Lowest level of a polyomino of 19 squares with free, attractive and hard walls

· · A B · ·
· C D E F G
H I J K L M
N O P Q · ·
· · R S · ·

In the union of these 19 unit squares, a particle has the energy ∫|∇ψ|² + ∮αψ², so that ∂ψ/∂n + αψ = 0 on the boundary. Here α = ∞ (hard, ψ = 0) along the bottom of NO; α = −1 along the right of B; and α = 0 (free, or Neumann) on every other wall. Bound the lowest eigenvalue λ, in the continuum, and decide its sign. Also bound s = ∫ψ² over the wall with α = −1, for the normalized ground state.

Bounds are rounded outwards (lower ones down, upper ones up). Gaps and the bounds on s come from the printed numbers.

Along a straight run of squares, the energy per unit probability is at least the lowest level of an interval with the same length and end coefficients.

direction | runs | length | α at the ends | level ≥
along x | AB | 2 | −1, 0 | −1.067
along x | CDEFG | 5 | 0, 0 | 0
along x | HIJKLM | 6 | 0, 0 | 0
along x | NOPQ | 4 | 0, 0 | 0
along x | RS | 2 | 0, 0 | 0
along y | ADJPR, BEKQS | 5 | 0, 0 | 0
along y | CIO | 3 | 0, ∞ | 0.274
along y | FL, GM | 2 | 0, 0 | 0
along y | HN | 2 | 0, ∞ | 0.616

No square's two runs are cheaper than A's, so slicing gives λ ≥ −1.067.

From above, try a piecewise bilinear ψ with these corner values:

 ·  ·  6  7 17  ·  ·
 ·  3  4  6  8  4  4
 1  2  3  4  4  4  4
 1  1  2  2  3  4  4
 0  0  0  1  1  ·  ·
 ·  ·  1  1  1  ·  ·

Summed over A to S, ∫|∇ψ|² = (28 + 430 + 12 + 28 + 64 + 64 + 0 + 4 + 12 + 16 + 16 + 4 + 0 + 6 + 16 + 16 + 16 + 4 + 0)/6 = 368/3 and ∫ψ² = (1204 + 3448 + 330 + 664 + 1120 + 928 + 576 + 58 + 150 + 280 + 388 + 508 + 576 + 12 + 28 + 64 + 118 + 22 + 36)/36 = 5255/18. The integral of ψ² is 163 where α = −1. So λ ≤ −726/5255 ≤ −0.1381.

Hersch's method gives each shared edge its own number p, and adds p∫ψ² over that edge to the energy on one side and −p∫ψ² on the other, which changes nothing in total. Each square then separates into intervals with these Robin coefficients at their ends (α at walls), and λ is at least the lowest square's level. The table gives each interval's two coefficients and its ground state, with rounded constants and coordinates measured within the square, and adds up the exact levels, each rounded down.

square | x ends: ground state | y ends: ground state | level ≥
A | (0, −0.61): cosh(0.870x) | (0.51, 0): cos(0.659(1−y)) | −0.757 + 0.433 = −0.324
B | (0.61, −1): cosh(1.07x + 0.65) | (1.14, 0): cos(0.902(1−y)) | −1.138 + 0.812 = −0.326
C | (0, −0.66): cosh(0.913x) | (0.63, 0): cos(0.719(1−y)) | −0.835 + 0.517 = −0.318
D | (0.66, −0.51): sinh(0.422x + 0.76) | (0.72, −0.51): sinh(0.383y + 0.59) | −0.178 − 0.148 = −0.326
E | (0.51, 0.75): cos(1.06x − 0.45) | (0.62, −1.14): cosh(1.21y + 0.57) | 1.128 − 1.458 = −0.330
F | (−0.75, 0.36): cosh(0.868(1−x) + 0.44) | (0.5, 0): cos(0.653(1−y)) | −0.754 + 0.426 = −0.328
G | (−0.36, 0): cosh(0.638(1−x)) | (0.08, 0): cos(0.279(1−y)) | −0.408 + 0.077 = −0.331
H | (0, −0.77): cosh(1.01x) | (0.92, 0): cos(0.834(1−y)) | −1.015 + 0.695 = −0.320
I | (0.77, −0.43): sin(0.0894x + 0.12) | (0.79, −0.63): sinh(0.567y + 0.90) | 0.007 − 0.321 = −0.314
J | (0.43, −0.14): cos(0.457x − 0.75) | (0.69, −0.72): cosh(0.729y + 1.8) | 0.209 − 0.532 = −0.323
K | (0.14, −0.06): cos(0.264x − 0.49) | (0.61, −0.62): cosh(0.624y + 2.2) | 0.069 − 0.390 = −0.321
L | (0.06, 0.22): cos(0.517x − 0.12) | (0, −0.5): cosh(0.772y) | 0.267 − 0.596 = −0.329
M | (−0.22, 0): cosh(0.487(1−x)) | (0, −0.08): cosh(0.287y) | −0.238 − 0.083 = −0.321
N | (0, −0.46): cosh(0.735x) | (∞, −0.92): sin(0.486y) | −0.540 + 0.236 = −0.304
O | (0.46, −0.87): cosh(0.964x + 0.52) | (∞, −0.79): sin(0.777y) | −0.931 + 0.604 = −0.327
P | (0.87, −0.17): cos(0.667x − 0.92) | (0.17, −0.69): cosh(0.874y + 0.20) | 0.445 − 0.764 = −0.319
Q | (0.17, 0): cos(0.401(1−x)) | (0.4, −0.61): cosh(0.698y + 0.65) | 0.160 − 0.488 = −0.328
R | (0, −0.14): cosh(0.383x) | (0, −0.17): cosh(0.424y) | −0.147 − 0.181 = −0.328
S | (0.14, 0): cos(0.366(1−x)) | (0, −0.4): cosh(0.678y) | 0.133 − 0.460 = −0.327

Hence λ ≥ −0.331, set by G. Subdividing tightens this. Each row below uses the optimal p on its grid for the lower bound, and Rayleigh–Ritz with piecewise biquadratic functions for the upper one. The best trial state's kinetic energy is 0.717. Graded parts grow as 1:3:5:… from both ends.

parts per side | numbers p | functions | lower | upper | gap/kinetic energy | time
1 | 27 | 94 | −0.325 | −0.245 | 11% | 10 ms
2 equal | 130 | 340 | −0.293 | −0.256 | 5.2% | 20 ms
4 graded | 564 | 1288 | −0.273 | −0.262 | 1.5% | 80 ms
8 graded | 2344 | 5008 | −0.2665 | −0.2636 | 0.40% | 0.3 s
16 graded | 9552 | 19744 | −0.26467 | −0.26388 | 0.11% | 1.8 s

The attraction pulls λ below zero, which the bilinear trial state is the first to prove.

If α = −1 is changed to β, the old ground state shows that the new level is at most −0.26388 + (β + 1)s.

β | lower | upper | hence
−1.5 | −1.0904 | −1.0873 | s ≤ 1.66
−1.1 | −0.3760 | −0.3743 | s ≤ 1.13
−0.9 | −0.1783 | −0.1771 | s ≥ 0.855
−0.5 | 0.00482 | 0.00597 | s ≥ 0.537

The best biquadratic trial state has s = 0.981.